Raising a lower bound with T1 and T2 operators, a few at a time: two C–C π bonds of [3]dendralene with the three bonds at C5 each 16° out of plane

[3]dendralene (C₆H₈, SMILES C=CC(=C)C=C, with its heavy atoms numbered from the left), with the three bonds at C5 each 16° out of plane. Bond lengths in Å: C3–C4 1.34; C5–C6 1.33. We keep 4 electrons in 4 delocalized RHF/6-31G orbitals, named by their main parts, and freeze the other 40. Filled in the mean field: 1 = p(C3) + p(C4) + p(C5) + p(C6), 2 = p(C3) + p(C4) − p(C5) − p(C6). Empty: 3 = p(C3) − p(C4) + p(C5) − p(C6), 4 = p(C3) − p(C4) − p(C5) + p(C6).

Let a_p and b_p remove an up and a down electron from orbital p, and E_pq = a_p†a_q + b_p†b_q. Then H = Σ h_pq E_pq + ½ Σ (pq|rs) (E_pq E_rs − δ_qr E_ps) is defined by these rounded integrals, with h_pq = h_qp and (pq|rs) = (qp|rs) = (rs|pq). Any others are set to zero. That can drop small repulsion integrals, apart from their mean field, which we add to h. With that and the rounding, this H is only a model of the active space. Energies are in millihartree.
h11 = −1327, h22 = −1187, h33 = −981, h44 = −924, h13 = −86, h14 = −13, h23 = 10, h24 = −66
(11|11) = 348, (11|22) = 323, (11|33) = 341, (11|44) = 355, (22|22) = 326, (22|33) = 327, (22|44) = 341, (33|33) = 374, (33|44) = 343, (44|44) = 400
(12|12) = 110, (13|13) = 75, (14|14) = 65, (23|23) = 77, (24|24) = 74, (34|34) = 117
(11|12) = −14, (11|13) = 38, (11|14) = 3, (11|24) = 39, (11|34) = −13, (22|12) = 14, (22|13) = 4, (22|14) = −2, (22|23) = −10, (22|24) = 2, (22|34) = 13, (33|12) = −43, (33|14) = 3, (33|23) = 25, (33|24) = 10, (33|34) = −45, (44|12) = 33, (44|13) = 46, (44|14) = 13, (44|23) = −16, (44|24) = 42, (44|34) = 37
(12|14) = 15, (12|23) = −41, (12|24) = −15, (12|34) = 109, (13|14) = −6, (13|23) = −24, (13|24) = 67, (14|23) = 54, (14|24) = 17, (14|34) = 19, (23|24) = 7, (23|34) = −38, (24|34) = −14

E₀ is the lowest energy of this finite-basis H for N↑ = 2 up and N↓ = 2 down electrons. Write u_p = a_p†a_p and d_p = b_p†b_p for the occupations. ⟨H⟩ is linear in the moments, the expectation values of normal-ordered products, which make up the reduced density matrices (RDMs). As H is real, we can take the state to be real, so that a product and its adjoint have the same moment. We also average every state over exchanging up and down, so that ⟨d1⟩ = ⟨u1⟩ and so on. Minimizing ⟨H⟩ over all values of the moments that meet a chosen set of necessary conditions is a semidefinite program, and gives a lower bound (the variational 2-RDM method, or bootstrap).

The N-representability conditions that we impose are:
- Sum rules: ⟨(N↑ − 2)X⟩ = ⟨(N↓ − 2)X⟩ = 0, where X is 1, a_p†a_q or b_p†b_q.
- The square O†O has ⟨O†O⟩ ≥ 0 for every real combination O of the operators in a chosen basis, so that their moment matrix ⟨A†B⟩ is positive semidefinite. It has a block for each way of changing N↑ and N↓, up to exchanging them: a†a (with b†b and 1), a†b, aa, ba, a†a†, a†b†, a and a†. Complete blocks give the P (pair), Q (hole pair) and G (particle–hole) conditions.

For a cubic operator O, the three-body terms cancel in the anticommutator {O†, O} = O†O + OO†, which we take as its square. So ⟨{O†, O}⟩ ≥ 0 is one more condition on the same moments (Erdahl). Cubic operators in the basis get blocks of their own, with entries ⟨{A†, B}⟩. The blocks are a†aa (with b†ba) and b†aa, which if complete give the T2 condition, and aaa and baa, which give T1.

This H is small enough to diagonalize, so we do that first. To make a trial state, we take the main kets of the exact lowest state, and optimize and round their amplitudes. This trial state, which we don't normalize, gives an upper bound. In its kets, pq creates the singlet pair a_p†b_q† + a_q†b_p†, and pp creates a_p†b_p†.
ψ = 1000|11 22⟩ − 149|11 33⟩ − 94|22 33⟩ − 89|11 44⟩ + 83|12 34⟩ − 78|22 44⟩ − 41|12 33⟩ + 39|33 44⟩ + 24|12 44⟩ − 17|13 24⟩ + 14|11 24⟩ − 13|11 34⟩ + 12|11 23⟩ + 12|22 34⟩ − 11|13 22⟩ + 7|13 44⟩ − 7|24 33⟩
Its energy is U ≈ −3338.065, and its correlation energy, counted from its first ket, is 56. The orbitals hold 1.93, 1.90, 0.10 and 0.06 electrons, each rounded separately. By the gap we mean U minus the lower bound, and by a gain or loss a rise or fall of the lower bound. We also use E₀ to judge our progress and decide when to stop.

We start with every linear and quadratic operator in the basis. The bound is then −3338.911.

At each step we look for single operators or small groups that would rule out the current minimizer, and shortlist them, mainly by cheap estimates that use ψ. We try each candidate by solving again, and keep the one that raises the bound most per operator. Those that we show or work through are picked afterwards: the winner, and a sample that favours large gains and violations. Choices are made before rounding, and ties or very near ties are broken arbitrarily. Gains, losses and computed bounds follow from the rounded gaps, so a very small gain or loss shows as zero. Moments, matrix entries, weights and other diagnostics are each rounded from unrounded values, so they can disagree in the last digits, or show as zero when small. Numbers are computed in floating point unless they are called proved. Proved bounds are rounded outwards, and the windows between them come from the printed numbers, as do percentages. By the minimizer we mean the optimal moments, taken near their analytic centre if they aren't unique.

The dual solution is a certificate: it writes ⟨H⟩ as the bound plus nonnegative terms, such as weighted squares. A term's slack is its value in ψ, so the slacks add up to the gap and show where the bound, or ψ, falls short. In a tight certificate, an operator's square can therefore have a large weight only if the operator nearly annihilates ψ. A certificate's split into squares isn't unique, so squares that we quote in different places can come from different splits.

Step 1. The gap is 0.846. We try 22 candidates, and show 10.
Slack in each block or other part of the certificate, leaving out any that rounds to zero: a†a 0.38, a†b 0.20, ba 0.19, a†b† 0.08.
Terms with most slack, taking at most one from each block: the square of a1†b4 + 0.98 a2†b3 − 0.51 a1†b2 − 0.48 a1†b3 + … with weight 120 has 0.15; the square of a1†a2 + b1†b2 + 0.95 a3†a4 + 1.06 + … with weight 81 has 0.15.
(a) The minimizer has ⟨u1d4⟩ = 0.009 (0.015 in ψ) and ⟨a1†b4†b1a4⟩ = −0.0049 (−0.0026 in ψ; coefficient 130 in ⟨H⟩, counting every term with this moment). For A = b4a3a1, B = b1a4a3 and C = b4a4a2,
⟨{A†, A}⟩ = 1 − ⟨u1⟩ − ⟨u3⟩ − ⟨u4⟩ + ⟨u1u3⟩ + ⟨u1d4⟩ + ⟨u3d4⟩ = 0.004
⟨{A†, B}⟩ = −⟨a1†b4†b1a4⟩ = 0.0049, ⟨{B†, B}⟩ = 1 − ⟨u1⟩ − ⟨u3⟩ − ⟨u4⟩ + ⟨u1d3⟩ + ⟨u1d4⟩ + ⟨u3u4⟩ = 0.000
⟨{A†, C}⟩ = ⟨a1†a3†a4a2⟩ = −0.015, ⟨{B†, C}⟩ = ⟨a1†b3†b2a4⟩ = −0.006, ⟨{C†, C}⟩ = 1 − ⟨u2⟩ − 2⟨u4⟩ + ⟨u2u4⟩ + ⟨u2d4⟩ + ⟨u4d4⟩ = 0.03
So O = A − 0.8B + 0.3C has ⟨{O†, O}⟩ = −0.0073, against 0.0027 in ψ.
Adding b4a3a1, b4a4a2 and b1a4a3 gains 0.357, and separately they gain 0.000, 0.000 and 0.004.
(b) The minimizer has ⟨u1d1⟩ = 0.956 (0.948 in ψ) and ⟨u4d4⟩ = 0.023 (0.015 in ψ). For A = b1†a2a1 and B = b4†a4a2,
⟨{A†, A}⟩ = ⟨u1⟩ + ⟨u1u2⟩ − ⟨u1d1⟩ − ⟨u1d2⟩ = −0.0004
⟨{A†, B}⟩ = ⟨a1†b4†b1a4⟩ = −0.0049, ⟨{B†, B}⟩ = ⟨u4⟩ + ⟨u2u4⟩ − ⟨u2d4⟩ − ⟨u4d4⟩ = 0.004
So O = A + 0.7B has ⟨{O†, O}⟩ = −0.0053, against 0.0034 in ψ.
Adding b1†a2a1 and b4†a4a2 gains 0.257, and separately they gain 0.004 and 0.000.
(c) The minimizer has ⟨u4d4⟩ = 0.023 (0.015 in ψ) and ⟨u1d1⟩ = 0.956 (0.948 in ψ). For A = b4†a4a3, B = b1†a3a1 and C = b1†a4a1,
⟨{A†, A}⟩ = ⟨u4⟩ + ⟨u3u4⟩ − ⟨u3d4⟩ − ⟨u4d4⟩ = −0.0001
⟨{A†, B}⟩ = ⟨a1†b4†b1a4⟩ = −0.0049, ⟨{B†, B}⟩ = ⟨u1⟩ + ⟨u1u3⟩ − ⟨u1d1⟩ − ⟨u1d3⟩ = 0.005
⟨{A†, C}⟩ = −⟨a1†b3†b1a4⟩ = −0.002, ⟨{B†, C}⟩ = ⟨u1a3†a4⟩ − ⟨d1a3†a4⟩ = −0.002, ⟨{C†, C}⟩ = ⟨u1⟩ + ⟨u1u4⟩ − ⟨u1d1⟩ − ⟨u1d4⟩ = 0.02
So O = A + 0.6B + 0.1C has ⟨{O†, O}⟩ = −0.0046, against 0.0028 in ψ.
Adding b1†a3a1, b1†a4a1 and b4†a4a3 gains 0.239, and separately they gain 0.000, 0.000 and 0.001.
Gains from other candidates: b1†a2a1 → 0.004; b1†a2a1, b4†a3a1 and b4†a4a2 → 0.357; b1†a3a1, b1†a4a2 and b4†a4a3 → 0.263; b1†a3a1 and b4†a4a3 → 0.211; b4a2a1, b1a3a2 and b1a4a2 → 0.239; b4a3a1 and b1a4a3 → 0.257; b1a4a3 → 0.004.
We keep b1†a2a1 and b4†a4a2.

Step 2. The gap is 0.589. We try 30 candidates.
Slack by part: a†a 0.15, a†b 0.12, ba 0.12, a†b† 0.09, b†aa 0.11.
Terms with most slack: the square of b1†a2a1 + 0.42 b4†a4a2 with weight 131 has 0.10; the square of a1†b4 + 0.75 a2†b3 − 0.35 a3†b4 − 0.26 a1†b2 + … with weight 172 has 0.09; the square of a1†a2 + b1†b2 + 0.98 a3†a4 + 1.16 + … with weight 75 has 0.07.
As a check, we then solve for each operator not yet in block b†aa, with these gains: b1†a3a1 → 0.002; b1†a4a1 → 0.024; b1†a3a2 → 0.021; b1†a4a2 → 0.002; b1†a4a3 → 0.015; b2†a2a1 → 0.007; b2†a3a1 → 0.008; b2†a4a1 → 0.001; b2†a3a2 → 0.002; b2†a4a2 → 0.032; b2†a4a3 → 0.005; b3†a2a1 → 0.007; b3†a3a1 → 0.004; b3†a4a1 → 0.006; b3†a3a2 → 0.041; b3†a4a2 → 0.005; b3†a4a3 → 0.011; b4†a2a1 → 0.001; b4†a3a1 → 0.100; b4†a4a1 → 0.004; b4†a3a2 → 0.008; b4†a4a3 → 0.000.
The best of these is also the best of our candidates. We keep b4†a3a1.

Step 3. The gap is 0.489. We try 24 candidates, and show 6.
(a) The minimizer has ⟨u2d3⟩ = 0.0139 (0.0167 in ψ) and ⟨u2d4⟩ = 0.0149 (0.0159 in ψ). For A = b2a4a3 and B = b3a4a2,
⟨{A†, A}⟩ = 1 − ⟨u2⟩ − ⟨u3⟩ − ⟨u4⟩ + ⟨u2d3⟩ + ⟨u2d4⟩ + ⟨u3u4⟩ = 0.0003
⟨{A†, B}⟩ = ⟨a2†b3†b2a3⟩ = −0.0038, ⟨{B†, B}⟩ = 1 − ⟨u2⟩ − ⟨u3⟩ − ⟨u4⟩ + ⟨u2u4⟩ + ⟨u2d3⟩ + ⟨u3d4⟩ = 0.010
So O = A + 0.4B has ⟨{O†, O}⟩ = −0.0011, against 0.0010 in ψ.
Adding b3a4a2 and b2a4a3 gains 0.033, though neither helps alone.
(b) The minimizer has ⟨u4d4⟩ = 0.0188 (0.0154 in ψ) and ⟨u2u4⟩ = 0.0112 (0.0126 in ψ). For A = b4†a4a2, B = b4†a3a1 and C = b1†a4a3,
⟨{A†, A}⟩ = ⟨u4⟩ + ⟨u2u4⟩ − ⟨u2d4⟩ − ⟨u4d4⟩ = 0.00955
⟨{A†, B}⟩ = ⟨a1†a3†a4a2⟩ = −0.01634, ⟨{B†, B}⟩ = ⟨u4⟩ + ⟨u1u3⟩ − ⟨u1d4⟩ − ⟨u3d4⟩ = 0.0290
⟨{A†, C}⟩ = −⟨a1†b2†b3a4⟩ = 0.0732, ⟨{B†, C}⟩ = ⟨a1†b1†b4a4⟩ = −0.089, ⟨{C†, C}⟩ = ⟨u1⟩ − ⟨u1d3⟩ − ⟨u1d4⟩ + ⟨u3u4⟩ = 0.93
So O = A + 0.4B − 0.04C has ⟨{O†, O}⟩ = −0.00040, against 0.00062 in ψ.
Adding b1†a4a3 gains 0.047.
(c) The minimizer has ⟨a2†b3†b2a3⟩ = −0.0038 (−0.0025 in ψ; coefficient 154 in ⟨H⟩). For A = b2†a2a1 and B = b3†a3a1,
⟨{A†, A}⟩ = ⟨u2⟩ + ⟨u1u2⟩ − ⟨u1d2⟩ − ⟨u2d2⟩ = 0.0003
⟨{A†, B}⟩ = −⟨a2†b3†b2a3⟩ = 0.0038, ⟨{B†, B}⟩ = ⟨u3⟩ + ⟨u1u3⟩ − ⟨u1d3⟩ − ⟨u3d3⟩ = 0.010
So O = A − 0.4B has ⟨{O†, O}⟩ = −0.0011, against 0.0010 in ψ.
Adding b2†a2a1 and b3†a3a1 gains 0.037, and separately they gain 0.004 and 0.000.
Gains from other candidates: b2†a2a1 → 0.004; b2†a2a1, b2†a3a1 and b3†a3a1 → 0.079; b2†a4a2 → 0.018.
We keep b1†a4a3.

Step 4. The gap is 0.442. We try 24 candidates, and show 7.
(a) The minimizer has ⟨u2d3⟩ = 0.0139 (0.0167 in ψ). For A = b2a4a3, B = b3a4a2 and C = b2a4a2,
⟨{A†, A}⟩ = 1 − ⟨u2⟩ − ⟨u3⟩ − ⟨u4⟩ + ⟨u2d3⟩ + ⟨u2d4⟩ + ⟨u3u4⟩ = 0.0003
⟨{A†, B}⟩ = ⟨a2†b3†b2a3⟩ = −0.0037, ⟨{B†, B}⟩ = 1 − ⟨u2⟩ − ⟨u3⟩ − ⟨u4⟩ + ⟨u2u4⟩ + ⟨u2d3⟩ + ⟨u3d4⟩ = 0.010
⟨{A†, C}⟩ = −⟨a2†a3⟩ + ⟨d2a2†a3⟩ + ⟨u4a2†a3⟩ = 0.0022, ⟨{B†, C}⟩ = −⟨a2†a3⟩ + ⟨d2a2†a3⟩ + ⟨d4a2†a3⟩ = 0.002, ⟨{C†, C}⟩ = 1 − 2⟨u2⟩ − ⟨u4⟩ + ⟨u2u4⟩ + ⟨u2d2⟩ + ⟨u2d4⟩ = 0.03
So O = A + 0.3B − 0.1C has ⟨{O†, O}⟩ = −0.0013, against 0.00038 in ψ.
Adding b2a4a2, b3a4a2 and b2a4a3 gains 0.054, though none of them helps alone.
(b) The minimizer has ⟨u1u4⟩ = 0.0156 (0.0174 in ψ) and ⟨u3d4⟩ = 0.0185 (0.0173 in ψ). For A = b3†a4a1, B = b4†a3a1, C = b3†a4a2 and D = b1†a4a3,
⟨{A†, A}⟩ = ⟨u3⟩ + ⟨u1u4⟩ − ⟨u1d3⟩ − ⟨u3d4⟩ = 0.0149
⟨{A†, B}⟩ = −⟨a3†b3†b4a4⟩ = −0.0175, ⟨{B†, B}⟩ = ⟨u4⟩ + ⟨u1u3⟩ − ⟨u1d4⟩ − ⟨u3d4⟩ = 0.0290
⟨{A†, C}⟩ = ⟨u4a1†a2⟩ − ⟨d3a1†a2⟩ = −0.0123, ⟨{B†, C}⟩ = 0, ⟨{C†, C}⟩ = ⟨u3⟩ + ⟨u2u4⟩ − ⟨u2d3⟩ − ⟨u3d4⟩ = 0.0293
⟨{A†, D}⟩ = −⟨a1†b1†b3a3⟩ = 0.089, ⟨{B†, D}⟩ = ⟨a1†b1†b4a4⟩ = −0.088, ⟨{C†, D}⟩ = −⟨a1†b2†b3a3⟩ = −0.041, ⟨{D†, D}⟩ = ⟨u1⟩ − ⟨u1d3⟩ − ⟨u1d4⟩ + ⟨u3u4⟩ = 0.93
So O = A + 0.5B + 0.4C − 0.03D has ⟨{O†, O}⟩ = −0.0014, against 0.00053 in ψ.
Adding b3†a4a1 and b3†a4a2 gains 0.057, and separately they gain 0.017 and 0.005.
Gains from other candidates: b2†a2a1 → 0.004; b2†a2a1, b3†a2a1 and b3†a3a1 → 0.066; b2†a4a3 → 0.009; b3†a4a1 → 0.017; b3†a4a1 and b4†a4a1 → 0.066.
We keep b3†a4a1 and b4†a4a1. The new certificate has b4†a4a1 in the square of b1†a2a1 + 0.93 b3†a4a1 + 0.62 b4†a3a1 + 0.49 b4†a4a2 + 0.42 b4†a4a1 + …, with weight 68, and its cross terms with b4†a4a1 supply 28 of the coefficient 64 of ⟨u4a1†a2⟩ in ⟨H⟩.

Step 5. The gap is 0.376. We try 25 candidates, and show 10.
Slack by part: a†a 0.122, a†b 0.044, aa 0.025, ba 0.050, a†a† 0.025, a†b† 0.022, b†aa 0.088.
Terms with most slack: the square of b1†a2a1 + 0.91 b4†a4a2 + 0.78 b3†a4a1 + 0.74 b4†a3a1 + … with weight 78 has 0.07; the square of a2†a3 + b2†b3 − 0.91 a1†a2 − 1.08 + … with weight 75 has 0.05; the square of a1†b4 + 0.6 a2†b3 − 0.39 a1†b3 − 0.35 a1†b2 + … with weight 83 has 0.037.
(a) The minimizer has ⟨u1d4⟩ = 0.0137 (0.0148 in ψ). For A = b4a2a1 and B = b2a3a2,
⟨{A†, A}⟩ = 1 − ⟨u1⟩ − ⟨u2⟩ − ⟨u4⟩ + ⟨u1u2⟩ + ⟨u1d4⟩ + ⟨u2d4⟩ = 0.00036
⟨{A†, B}⟩ = −⟨a1†b4†b2a3⟩ = −0.00293, ⟨{B†, B}⟩ = 1 − 2⟨u2⟩ − ⟨u3⟩ + ⟨u2u3⟩ + ⟨u2d2⟩ + ⟨u2d3⟩ = 0.0159
So O = A + 0.2B has ⟨{O†, O}⟩ = −0.00018, against 0.00032 in ψ.
Adding b4a2a1 and b2a3a2 gains 0.004, though neither helps alone.
(b) For A = b1†a2a1, B = b3†a4a1, C = b1†a4a1 and D = b4†a4a1,
⟨{A†, A}⟩ = ⟨u1⟩ + ⟨u1u2⟩ − ⟨u1d1⟩ − ⟨u1d2⟩ = 0.00058
⟨{A†, B}⟩ = −⟨a1†b4†b2a3⟩ = −0.00293, ⟨{B†, B}⟩ = ⟨u3⟩ + ⟨u1u4⟩ − ⟨u1d3⟩ − ⟨u3d4⟩ = 0.0174
⟨{A†, C}⟩ = ⟨u1a2†a4⟩ − ⟨d1a2†a4⟩ = 0.00183, ⟨{B†, C}⟩ = ⟨a1†a3⟩ − ⟨d1a1†a3⟩ − ⟨d4a1†a3⟩ = 0.0037, ⟨{C†, C}⟩ = ⟨u1⟩ + ⟨u1u4⟩ − ⟨u1d1⟩ − ⟨u1d4⟩ = 0.021
⟨{A†, D}⟩ = −⟨a1†b4†b2a4⟩ = 0.00037, ⟨{B†, D}⟩ = ⟨a3†a4⟩ − ⟨d1a3†a4⟩ − ⟨d4a3†a4⟩ = −0.0079, ⟨{C†, D}⟩ = ⟨a1†a4⟩ − ⟨d1a1†a4⟩ − ⟨d4a1†a4⟩ = 0.0004, ⟨{D†, D}⟩ = ⟨u4⟩ + ⟨u1u4⟩ − ⟨u1d4⟩ − ⟨u4d4⟩ = 0.019
So O = A + 0.2B − 0.1C + 0.1D has ⟨{O†, O}⟩ = −0.00026, against 0.000057 in ψ.
Adding b1†a4a1 gains 0.081.
Gains from other candidates: b1†a3a2 → 0.035; b2†a2a1 → 0.006; b2†a4a1 → 0.029; b2†a3a2 and b4†a3a2 → 0.077; b2†a4a2 → 0.059; b3†a2a1 → 0.034; b3†a3a1 → 0.005; b3†a4a3 → 0.058.
We keep b1†a4a1.

Step 6. The gap is 0.295. We try 24 candidates.
As a check, we then solve for each operator not yet in block b†aa, with these gains: b1†a3a1 → 0.005; b1†a3a2 → 0.022; b1†a4a2 → 0.003; b2†a2a1 → 0.001; b2†a3a1 → 0.001; b2†a4a1 → 0.004; b2†a3a2 → 0.004; b2†a4a2 → 0.000; b2†a4a3 → 0.011; b3†a2a1 → 0.001; b3†a3a1 → 0.016; b3†a3a2 → 0.019; b3†a4a2 → 0.010; b3†a4a3 → 0.013; b4†a2a1 → 0.010; b4†a3a2 → 0.009; b4†a4a3 → 0.004.
The best of these is also the best of our candidates. We keep b1†a3a2. Since b1†a3a2 puts an electron into the nearly full orbital 1, and its adjoint puts an electron into the nearly full orbital 2, both nearly annihilate ψ, and its square averages to only 0.016 there. The new certificate has b1†a3a2 in the square of b4†a4a2 + 0.6 b4†a3a1 + 0.35 b1†a2a1 − 0.22 b1†a3a2 + …, with weight 122, and its cross terms with b1†a3a2 supply 52 of the coefficient 76 of ⟨a1†b4†b3a4⟩ in ⟨H⟩.

Step 7. The gap is 0.273. We try 23 candidates, and show 11.
Slack by part: a†a 0.094, a†b 0.024, aa 0.022, ba 0.041, a†a† 0.022, a†b† 0.025, b†aa 0.045.
Terms with most slack: the square of a2†a3 + b2†b3 − 0.91 a1†a2 − 1.06 + … with weight 71 has 0.038; the square of b4†a4a2 + 0.65 b1†a2a1 + 0.64 b4†a3a1 + 0.43 b3†a4a1 + … with weight 134 has 0.033; the square of b4a4 + 0.46 b3a3 + 0.44 b4a3 + 0.44 b3a4 + … with weight 142 has 0.027.
(a) The minimizer has ⟨u1d3⟩ = 0.0331 (0.0319 in ψ) and ⟨a1†a4†a3a2⟩ = −0.0165 (−0.0159 in ψ; coefficient 168 in ⟨H⟩). For A = b1†a3a2, B = b1†a4a1, C = b1†a4a2 and D = b4†a4a2,
⟨{A†, A}⟩ = ⟨u1⟩ − ⟨u1d2⟩ − ⟨u1d3⟩ + ⟨u2u3⟩ = 0.01607
⟨{A†, B}⟩ = ⟨a1†a4†a3a2⟩ = −0.01650, ⟨{B†, B}⟩ = ⟨u1⟩ + ⟨u1u4⟩ − ⟨u1d1⟩ − ⟨u1d4⟩ = 0.02106
⟨{A†, C}⟩ = −⟨d1a3†a4⟩ + ⟨u2a3†a4⟩ = −0.00533, ⟨{B†, C}⟩ = −⟨d1a1†a2⟩ + ⟨u4a1†a2⟩ = −0.00536, ⟨{C†, C}⟩ = ⟨u1⟩ − ⟨u1d2⟩ − ⟨u1d4⟩ + ⟨u2u4⟩ = 0.0281
⟨{A†, D}⟩ = −⟨a1†b4†b3a4⟩ = 0.0017, ⟨{B†, D}⟩ = −⟨a1†b2†b1a4⟩ = 0.0012, ⟨{C†, D}⟩ = ⟨a1†a4⟩ − ⟨d2a1†a4⟩ − ⟨d4a1†a4⟩ = −0.0010, ⟨{D†, D}⟩ = ⟨u4⟩ + ⟨u2u4⟩ − ⟨u2d4⟩ − ⟨u4d4⟩ = 0.012
So O = A + 0.9B + 0.3C − 0.2D has ⟨{O†, O}⟩ = −0.00065, against 0.00018 in ψ.
Adding b1†a4a2 gains 0.045.
(b) For A = b2†a2a1, B = b4†a4a1 and C = b2†a4a1,
⟨{A†, A}⟩ = ⟨u2⟩ + ⟨u1u2⟩ − ⟨u1d2⟩ − ⟨u2d2⟩ = 0.00057
⟨{A†, B}⟩ = −⟨a2†b4†b2a4⟩ = −0.00346, ⟨{B†, B}⟩ = ⟨u4⟩ + ⟨u1u4⟩ − ⟨u1d4⟩ − ⟨u4d4⟩ = 0.0189
⟨{A†, C}⟩ = ⟨u1a2†a4⟩ − ⟨d2a2†a4⟩ = −0.0022, ⟨{B†, C}⟩ = ⟨a2†a4⟩ − ⟨d1a2†a4⟩ − ⟨d4a2†a4⟩ = 0.0033, ⟨{C†, C}⟩ = ⟨u2⟩ + ⟨u1u4⟩ − ⟨u1d2⟩ − ⟨u2d4⟩ = 0.016
So O = A + 0.2B + 0.1C has ⟨{O†, O}⟩ = −0.00021, against 0.00016 in ψ.
Adding b2†a2a1 and b2†a4a1 gains 0.040, and separately they gain 0.005 and 0.018.
Gains from other candidates: b1†a3a1 → 0.035; b2†a2a1 → 0.005; b2†a2a1, b2†a4a1 and b3†a3a1 → 0.070; b2†a2a1, b3†a3a1 and b4†a4a3 → 0.068; b2†a3a1 → 0.007; b2†a4a1 → 0.018; b2†a4a2 → 0.005; b3†a3a1 → 0.020; b4a2a1 and b2a4a1 → 0.003.
We keep b1†a4a2.

Step 8. The gap is 0.228. We try 23 candidates, and show 9.
(a) For A = b2†a2a1 and B = b4†a4a1,
⟨{A†, A}⟩ = ⟨u2⟩ + ⟨u1u2⟩ − ⟨u1d2⟩ − ⟨u2d2⟩ = 0.00046
⟨{A†, B}⟩ = −⟨a2†b4†b2a4⟩ = −0.0037, ⟨{B†, B}⟩ = ⟨u4⟩ + ⟨u1u4⟩ − ⟨u1d4⟩ − ⟨u4d4⟩ = 0.018
So O = A + 0.2B has ⟨{O†, O}⟩ = −0.00030, against 0.00030 in ψ.
Adding b2†a2a1 gains 0.026.
(b) The minimizer has ⟨u2d4⟩ = 0.0156 (0.0159 in ψ) and ⟨a2†b3†b2a3⟩ = −0.0031 (−0.0025 in ψ; coefficient 154 in ⟨H⟩). For A = b2a4a3, B = b4a2a1 and C = b3a4a2,
⟨{A†, A}⟩ = 1 − ⟨u2⟩ − ⟨u3⟩ − ⟨u4⟩ + ⟨u2d3⟩ + ⟨u2d4⟩ + ⟨u3u4⟩ = 0.00046
⟨{A†, B}⟩ = 0, ⟨{B†, B}⟩ = 1 − ⟨u1⟩ − ⟨u2⟩ − ⟨u4⟩ + ⟨u1u2⟩ + ⟨u1d4⟩ + ⟨u2d4⟩ = 0.0005
⟨{A†, C}⟩ = ⟨a2†b3†b2a3⟩ = −0.0031, ⟨{B†, C}⟩ = −⟨a1†b4†b3a4⟩ = 0.0017, ⟨{C†, C}⟩ = 1 − ⟨u2⟩ − ⟨u3⟩ − ⟨u4⟩ + ⟨u2u4⟩ + ⟨u2d3⟩ + ⟨u3d4⟩ = 0.012
So O = A − 0.5B + 0.3C has ⟨{O†, O}⟩ = −0.00071, against 0.00030 in ψ.
Adding b4a2a1, b3a4a2 and b2a4a3 gains 0.023, though none of them helps alone.
Gains from other candidates: b2†a3a1 → 0.016; b2†a4a1 → 0.002; b2†a4a2 → 0.018; b2†a4a3 → 0.019; b3†a3a1 → 0.022; b3†a4a2 → 0.021; b4†a3a2 → 0.007.
We keep b2†a2a1.

Step 9. The gap is 0.202. We try 23 candidates, and show 10.
Slack by part: a†a 0.082, a†b 0.020, ba 0.041, a†b† 0.016, b†aa 0.043.
(a) The minimizer has ⟨a2†b3†b2a3⟩ = −0.0031 (−0.0025 in ψ; coefficient 154 in ⟨H⟩). For A = b2†a2a1, B = b3†a3a1 and C = b2†a3a1,
⟨{A†, A}⟩ = ⟨u2⟩ + ⟨u1u2⟩ − ⟨u1d2⟩ − ⟨u2d2⟩ = 0.00089
⟨{A†, B}⟩ = −⟨a2†b3†b2a3⟩ = 0.00306, ⟨{B†, B}⟩ = ⟨u3⟩ + ⟨u1u3⟩ − ⟨u1d3⟩ − ⟨u3d3⟩ = 0.0129
⟨{A†, C}⟩ = ⟨u1a2†a3⟩ − ⟨d2a2†a3⟩ = −0.00218, ⟨{B†, C}⟩ = ⟨a2†a3⟩ − ⟨d1a2†a3⟩ − ⟨d3a2†a3⟩ = 0.0022, ⟨{C†, C}⟩ = ⟨u2⟩ + ⟨u1u3⟩ − ⟨u1d2⟩ − ⟨u2d3⟩ = 0.028
So O = A − 0.25B + 0.1C has ⟨{O†, O}⟩ = −0.00010, against 0.00028 in ψ.
Adding b2†a3a1 and b3†a3a1 gains 0.051, and separately they gain 0.021 and 0.016.
(b) The minimizer has ⟨a2†b3†b2a3⟩ = −0.0031 (−0.0025 in ψ; coefficient 154 in ⟨H⟩). For A = b2†a2a1, B = b3†a3a1, C = b3†a4a2 and D = b2†a3a1,
⟨{A†, A}⟩ = ⟨u2⟩ + ⟨u1u2⟩ − ⟨u1d2⟩ − ⟨u2d2⟩ = 0.00089
⟨{A†, B}⟩ = −⟨a2†b3†b2a3⟩ = 0.00306, ⟨{B†, B}⟩ = ⟨u3⟩ + ⟨u1u3⟩ − ⟨u1d3⟩ − ⟨u3d3⟩ = 0.01290
⟨{A†, C}⟩ = ⟨a1†b3†b2a4⟩ = −0.00387, ⟨{B†, C}⟩ = ⟨a1†a3†a4a2⟩ = −0.01848, ⟨{C†, C}⟩ = ⟨u3⟩ + ⟨u2u4⟩ − ⟨u2d3⟩ − ⟨u3d4⟩ = 0.0294
⟨{A†, D}⟩ = ⟨u1a2†a3⟩ − ⟨d2a2†a3⟩ = −0.00218, ⟨{B†, D}⟩ = ⟨a2†a3⟩ − ⟨d1a2†a3⟩ − ⟨d3a2†a3⟩ = 0.0022, ⟨{C†, D}⟩ = 0, ⟨{D†, D}⟩ = ⟨u2⟩ + ⟨u1u3⟩ − ⟨u1d2⟩ − ⟨u2d3⟩ = 0.028
So O = A − 0.6B − 0.2C + 0.12D has ⟨{O†, O}⟩ = −0.00029, against 0.00054 in ψ.
Adding b2†a3a1, b3†a3a1 and b3†a4a2 gains 0.086, and separately they gain 0.021, 0.016 and 0.020.
Gains from other candidates: b2†a3a1 → 0.021; b2†a4a3 → 0.016; b3†a2a1 → 0.019; b3†a3a1 → 0.016; b3†a4a2 → 0.020; b4†a3a2 → 0.018; b4†a4a3 → 0.015; b2a4a1 and b1a4a2 → 0.002.
We keep b2†a3a1, b3†a3a1 and b3†a4a2.

Step 10. The gap is 0.116. We try 22 candidates, and show 9.
(a) The minimizer has ⟨a1†a3†a4a2⟩ = −0.0188 (−0.0181 in ψ; coefficient 220 in ⟨H⟩) and ⟨u3d3⟩ = 0.0336 (0.0331 in ψ). For A = b1†a2a1, B = b3†a4a2, C = b3†a3a1 and D = b2†a4a3,
⟨{A†, A}⟩ = ⟨u1⟩ + ⟨u1u2⟩ − ⟨u1d1⟩ − ⟨u1d2⟩ = 0.00077
⟨{A†, B}⟩ = ⟨a1†b3†b1a4⟩ = 0.001153, ⟨{B†, B}⟩ = ⟨u3⟩ + ⟨u2u4⟩ − ⟨u2d3⟩ − ⟨u3d4⟩ = 0.02942
⟨{A†, C}⟩ = −⟨a1†b3†b2a3⟩ = −0.000257, ⟨{B†, C}⟩ = ⟨a1†a3†a4a2⟩ = −0.018760, ⟨{C†, C}⟩ = ⟨u3⟩ + ⟨u1u3⟩ − ⟨u1d3⟩ − ⟨u3d3⟩ = 0.01328
⟨{A†, D}⟩ = 0, ⟨{B†, D}⟩ = −⟨a2†b2†b3a3⟩ = 0.1425, ⟨{C†, D}⟩ = ⟨a1†b2†b3a4⟩ = −0.0790, ⟨{D†, D}⟩ = ⟨u2⟩ − ⟨u2d3⟩ − ⟨u2d4⟩ + ⟨u3u4⟩ = 0.920
So O = A − 0.94B − 0.9C + 0.07D has ⟨{O†, O}⟩ = −0.00022, against 0.00022 in ψ.
Adding b2†a4a3 gains 0.028.
(b) For A = b2a3a1, B = b1a3a2 and C = b3a3a2,
⟨{A†, A}⟩ = 1 − ⟨u1⟩ − ⟨u2⟩ − ⟨u3⟩ + ⟨u1u3⟩ + ⟨u1d2⟩ + ⟨u2d3⟩ = 0.01507
⟨{A†, B}⟩ = ⟨a1†b2†b1a2⟩ = 0.017263, ⟨{B†, B}⟩ = 1 − ⟨u1⟩ − ⟨u2⟩ − ⟨u3⟩ + ⟨u1d2⟩ + ⟨u1d3⟩ + ⟨u2u3⟩ = 0.01993
⟨{A†, C}⟩ = ⟨a1†b2†b3a2⟩ = 0.00089, ⟨{B†, C}⟩ = −⟨a1†a3⟩ + ⟨d2a1†a3⟩ + ⟨d3a1†a3⟩ = 0.00326, ⟨{C†, C}⟩ = 1 − ⟨u2⟩ − 2⟨u3⟩ + ⟨u2u3⟩ + ⟨u2d3⟩ + ⟨u3d3⟩ = 0.018
So O = A − 0.9B + 0.1C has ⟨{O†, O}⟩ = −0.000089, against 0.00016 in ψ.
Adding b2a3a1, b1a3a2 and b3a3a2 gains 0.000.
Gains from other candidates: b1†a3a1 → 0.006; b2†a4a1 → 0.009; b2†a4a2 and b2†a4a3 → 0.038; b3†a2a1 → 0.017; b4†a2a1 → 0.014; b4†a3a2 → 0.016; b2a3a1, b1a3a2 and b4a3a2 → 0.000.
We keep b2†a4a3.

In tables, O combines the new operators, and perhaps some already in the basis, so that its square has a negative average at the minimizer.

Step 11. The gap is 0.088. We try 16 candidates, and show 9.
Slack by part: a†a 0.037, a†b 0.005, ba 0.015, a†b† 0.013, b†aa 0.018.
Terms with most slack: the square of a1†a2 + b1†b2 − a2†a3 + 1.07 + … with weight 39 has 0.021; the square of b3†a3a1 + 0.77 b3†a4a2 − 0.53 b2†a2a1 + 0.4 b1†a2a1 + … with weight 132 has 0.012.
add | O | ⟨{O†, O}⟩ | in ψ | gain
b1†a3a1 | b1†a2a1 − b1†a3a2 − 0.9 b1†a4a1 + 0.5 b1†a3a1 − 0.2 b4†a3a1 + 0.03 b1†a4a3 | −0.00027 | 0.00026 | 0.009
b2†a4a1 | b1†a4a1 + b1†a3a2 − 0.54 b2†a4a1 − 0.5 b2†a2a1 + 0.1 b4†a3a1 − 0.02 b1†a4a3 | −0.00017 | 0.00011 | 0.009
b2†a3a2 | b1†a3a2 + 0.8 b1†a4a1 + 0.6 b4†a4a2 + 0.4 b2†a3a2 + 0.4 b4†a3a1 − 0.04 b1†a4a3 | −0.00015 | 0.00011 | 0.009
b4†a2a1 | b2†a2a1 − 0.46 b3†a3a1 + 0.2 b2†a3a1 − 0.2 b4†a4a1 + 0.13 b1†a3a2 + 0.014 b4†a2a1 | −0.000040 | 0.000039 | 0.010
b2†a4a2 | b2†a4a2 + 0.9 b1†a4a1 + 0.9 b2†a2a1 + 0.3 b4†a4a1 | −0.00045 | 0.00048 | 0.010
b3†a3a2 | b3†a3a2 − 0.43 b4†a3a1 + 0.37 b3†a4a1 + 0.14 b1†a3a2 + 0.03 b1†a4a3 + 0.02 b2†a4a3 | −0.000089 | 0.000039 | 0.009
b3†a4a3 | b3†a4a3 − 0.4 b3†a3a1 − 0.34 b3†a4a2 − 0.2 b1†a3a2 | −0.00023 | 0.00014 | 0.006
b4†a3a2 | b3†a3a1 − b4†a3a2 + 0.4 b4†a3a1 + 0.07 b1†a3a2 − 0.04 b1†a4a2 | −0.00011 | 0.00017 | 0.009
b4†a4a3 | b2†a2a1 − 0.8 b4†a4a3 + 0.6 b4†a4a2 − 0.56 b3†a4a1 + 0.26 b2†a3a1 − 0.18 b1†a4a1 | −0.00010 | 0.000042 | 0.004
We keep b4†a2a1.

Step 12. The gap is 0.078. We try 13 candidates, and show 6.
add | O | ⟨{O†, O}⟩ | in ψ | gain
b1†a3a1 | b1†a2a1 + 0.5 b1†a3a1 + 0.3 b1†a4a2 + 0.2 b3†a4a1 + 0.08 b4†a4a1 − 0.02 b4†a2a1 | −0.00023 | 0.000036 | 0.010
b3†a2a1 | b3†a3a1 + 0.8 b4†a4a1 + 0.68 b2†a3a1 − 0.52 b1†a4a1 − 0.06 b3†a2a1 | −0.00021 | 0.00013 | 0.012
b2†a3a2 | b1†a3a2 + 0.78 b1†a4a1 + 0.47 b2†a3a2 + 0.08 b4†a3a1 − 0.02 b1†a4a3 + 0.016 b4†a2a1 | −0.000075 | 0.000044 | 0.012
b2†a4a2 | b2†a4a2 + 0.9 b1†a4a1 + 0.9 b2†a2a1 + 0.3 b4†a4a1 | −0.00042 | 0.00048 | 0.009
b3†a4a3 | b3†a4a3 − 0.8 b3†a3a1 − 0.5 b4†a4a1 + 0.2 b1†a4a1 − 0.2 b3†a4a2 | −0.00046 | 0.00011 | 0.008
b4†a3a2 | b4†a3a2 − 0.95 b3†a3a1 − 0.4 b4†a3a1 − 0.1 b1†a3a2 + 0.04 b1†a4a2 | −0.000063 | 0.00015 | 0.008
We keep b3†a2a1.

With 16 operators added, the bound is −3338.131 and the gap is 0.066. We stop here, because little is left to gain in this way.

Gains from completing one block: a†aa → 0.052; b†aa → 0.044; aaa → 0.000; baa → 0.044.
Completing every cubic block would leave a gap of 0.014.

To see which of the first 11 choices still matter, we take each out of the final basis in turn:
operators | gain when added | loss if removed now
b1†a2a1, b4†a4a2 | 0.257 | 0.243
b4†a3a1 | 0.100 | 0.038
b1†a4a3 | 0.047 | 0.012
b3†a4a1, b4†a4a1 | 0.066 | 0.074
b1†a4a1 | 0.081 | 0.079
b1†a3a2 | 0.022 | 0.033
b1†a4a2 | 0.045 | 0.042
b2†a2a1 | 0.026 | 0.078
b2†a3a1, b3†a3a1, b3†a4a2 | 0.086 | 0.085
b2†a4a3 | 0.028 | 0.009
b4†a2a1 | 0.010 | 0.014

The sum-of-squares certificate for the conditions that we chose, rounded to rational numbers and verified in exact arithmetic, proves E₀ ≥ −3338.131. These are some of its main squares:
weight | operator | slack
272 | b4a4 + 0.58 b3a3 + 0.22 b4a3 + 0.22 b3a4 + … | 0.005
280 | b1†a2a1 + 0.38 b4†a4a2 − 0.19 b3†a4a1 + 0.1 b3†a3a1 + … | 0.001
212 | b3†a4a1 − 0.46 b4†a4a2 + 0.28 b4†a3a1 − 0.22 b1†a4a1 + … | 0.0004
147 | b3†a3a1 − 0.63 b2†a2a1 + 0.59 b3†a4a2 + 0.27 b4†a4a1 + … | 0.003
94 | b1†a4a1 + 0.79 b1†a3a2 − 0.76 b4†a4a2 − 0.44 b2†a3a1 + … | 0.001
24 | b2†a3a1 + 0.87 b1†a3a2 − 0.66 b3†a4a2 + 0.54 b4†a4a1 + … | 0.0002
Since b3†a4a1 takes an electron from the nearly empty orbital 4, and its adjoint puts an electron into the nearly full orbital 1, both nearly annihilate ψ, and its square averages to only 0.018 there.

With the trial state, we have proved −3338.131 ≤ E₀ ≤ −3338.065, a window of 0.066, or 0.12% of ψ's correlation energy. Our earlier diagonalization gave E₀ ≈ −3338.079, so the lower bound is off by 0.052 and the upper by 0.014.